Temple's bound for H₈⁷⁺ as an uneven chain

Nuclei 1–8, each of charge 1, are fixed on the z axis at 0, 0.6, 1.2, 1.8, 2.7, 3.3, 3.9 and 4.5. An electron in ℝ³, at distances r₁, …, r₈ from them, has H = −½Δ − 1/r₁ − … − 1/r₈ in atomic units. We enclose its ground energy E from a trial function's mean ⟨H⟩ and variance σ².

Bounds are rounded outwards (lower ones down, upper ones up), and gaps come from the printed numbers. Each basis's ⟨H⟩ and Eckart's numerator are rounded up, and ρ and Eckart's denominator down.

The point group D∞h makes the sites within {1,8}, {2,7}, {3,6} and {4,5} equivalent. The distances, which the sums use unrounded, are
site | to 1 | to 2 | to 3 | to 4 | to 5 | to 6 | to 7 | to 8 | others' charge/distance, summed | ⟨H⟩ in its 1s orbital
1 | 0 | 0.6 | 1.2 | 1.8 | 2.7 | 3.3 | 3.9 | 4.5 | 4.21 | −3.69
2 | 0.6 | 0 | 0.6 | 1.2 | 2.1 | 2.7 | 3.3 | 3.9 | 5.57 | −4.27
3 | 1.2 | 0.6 | 0 | 0.6 | 1.5 | 2.1 | 2.7 | 3.3 | 5.98 | −4.60
4 | 1.8 | 1.2 | 0.6 | 0 | 0.9 | 1.5 | 2.1 | 2.7 | 5.68 | −4.71

The ground state has no node, so the group leaves it unchanged, and all trial functions below are invariant too. If ρ is at most the next level of that symmetry, then ⟨(H−E)(H−ρ)⟩ ≥ 0, so E ≥ ⟨H⟩ − σ²/(ρ − ⟨H⟩) once ⟨H⟩ < ρ. Birman–Schwinger with N Sturmian shells on each of the 8 sites and a bounded tail certifies these floors under the first three such levels:
N | lowest | second | third | time
2 | −7.48 | −6.61 | −5.52 | 30 ms
4 | −6.09 | −4.87 | −3.34 | 20 ms
6 | −5.88 | −4.48 | −2.87 | 40 ms
8 | −5.84 | −4.38 | −2.80 | 60 ms
12 | −5.82 | −4.35 | −2.77 | 0.1 s
20 | −5.816 | −4.332 | −2.763 | 1.1 s
So take ρ = −4.34.

As a first trial function u, add up
e^(−3rᵢ²) for i = 1,8;
−2e^(−0.4rᵢ²) + 5e^(−3rᵢ²) for i = 2,7;
4e^(−0.4rᵢ²) + 8e^(−3rᵢ²) for i = 3,6;
10e^(−3rᵢ²) for i = 4,5.
With T = −½Δ and V = T − H, normalized u has ⟨T⟩ = 1.83, ⟨V⟩ = 7.54, ‖Tu‖² = 9.17, 2⟨Tu,Vu⟩ = 37.02 and ⟨V²⟩ = 62.96. So ⟨H⟩ is in [−5.71, −5.70] and σ² = ‖Hu‖² − ⟨H⟩² ≈ 9.17 − 37.02 + 62.96 − 32.51, from unrounded integrals, is at most 2.61, which gives E ≥ −5.71 − 2.61/1.36 ≥ −7.63.

Now give each site Gaussians with exponents 0.08×2.5ʲ, j = 0–31 for s, 1–10 for p, 1–6 for d and 2–4 for f, and keep their combinations of that symmetry; the interval integrals take 26 s. Temple uses the Ritz vector, and Lehmann's bound is Temple's maximized over the basis, which grows in j or in angular momentum, whichever gives the smaller σ². The split is the percentage of σ² within 0.06 of a site, from 0.06 to 0.6, and beyond 0.6 (uncertified).
basis | size | ⟨H⟩ | σ² ≤ | split | Temple | Lehmann | its gap/(−E)
s, j≤3 | 16 | −5.699 | 2.30 | 33/53/14 | −7.40 | −7.19 | 26%
s, j≤6 | 28 | −5.812 | 0.880 | 85/15/<1 | −6.41 | −6.36 | 9.4%
s, j≤10 | 44 | −5.814 | 0.168 | 93/7/<1 | −5.93 | −5.93 | 2.0%
s, j≤15 | 64 | −5.8143 | 0.0275 | 59/39/2 | −5.833 | −5.832 | 0.30%
s, j≤20 | 84 | −5.81431 | 0.0141 | 20/75/5 | −5.8239 | −5.8224 | 0.14%
sp, j≤20 | 124 | −5.81452 | 0.00459 | 42/51/7 | −5.8177 | −5.8172 | 0.046%
spd, j≤20 | 148 | −5.81457 | 0.00166 | 98/1/1 | −5.8157 | −5.8157 | 0.019%
spd, j≤25 | 168 | −5.814579 | 0.000197 | 84/10/6 | −5.81472 | −5.81471 | 0.0023%
spd, j≤31 | 192 | −5.8145794 | 4.47×10⁻⁵ | 31/43/26 | −5.814610 | −5.814605 | 0.00044%
spdf, j≤31 | 204 | −5.8145794 | 4.46×10⁻⁵ | 31/43/26 | −5.814610 | −5.814605 | 0.00044%
In the last row Temple's bound is 4.46×10⁻⁵/1.47 ≈ 3.0×10⁻⁵ under ⟨H⟩, and beats the Sturmian floor −5.816.

Raising the top exponent from 7.3×10⁶ to 7.1×10⁸ divides σ² by 8.4 and lifts Temple's bound by 0.00098, while the unrounded ⟨H⟩ moves by less than 10⁻⁹. A missing cusp costs variance in proportion to (charge × ψ)² at the site. The best ψ has |ψ| = 0.17 at {1,8}, |ψ| = 0.43 at {2,7}, |ψ| = 0.68 at {3,6} and |ψ| = 0.73 at {4,5}, which, counting every site, predicts shares of 3%, 15%, 38% and 44% (rounded to total 100%); within 0.06 of the sites, the row spd, j≤20 has 2%, 16%, 38% and 44% (rounded to total 100%).

Leaving out some of the 204 functions moves the two unrounded bounds as follows:
left out | ⟨H⟩ rises by | Lehmann falls by
j>10 | 7.6×10⁻⁶ | 0.10
exponents up to 0.2 | 2.8×10⁻⁶ | 2.1×10⁻⁵
p | 2.8×10⁻⁵ | 0.0016
d | 3.1×10⁻⁵ | 0.0010
f | <10⁻⁸ | 1.0×10⁻⁷
those on {1,8} | 0.00040 | 0.0011
those on {2,7} | 0.0025 | 0.0049
those on {3,6} | 0.0059 | 0.13
those on {4,5} | 0.0077 | 0.027

The second level's floor from N = 2, −6.61, is under E itself and can't serve as ρ. With ρ = −4.87 from N = 4, Temple's last gap would be 4.7×10⁻⁵ in place of 3.0×10⁻⁵. Ignoring symmetry, ρ couldn't exceed the first excited level, about −5.319 (uncertified), which would widen the gap at least 2.9-fold. Lehmann's method with two levels under ρ = −2.77 gives E ≥ −5.814592. Its floor for the second level of this symmetry, with the second Ritz value, puts that level in [−4.329365, −4.329337], which is [1.485214, 1.485255] above E. By Eckart's inequality, at most (⟨H⟩ − E)/(ρ − E) ≤ 1.3×10⁻⁵/1.47 ≤ 8.9×10⁻⁶ of the last Ritz vector's squared norm lies outside the true state. Altogether −5.814592 ≤ E ≤ −5.8145794.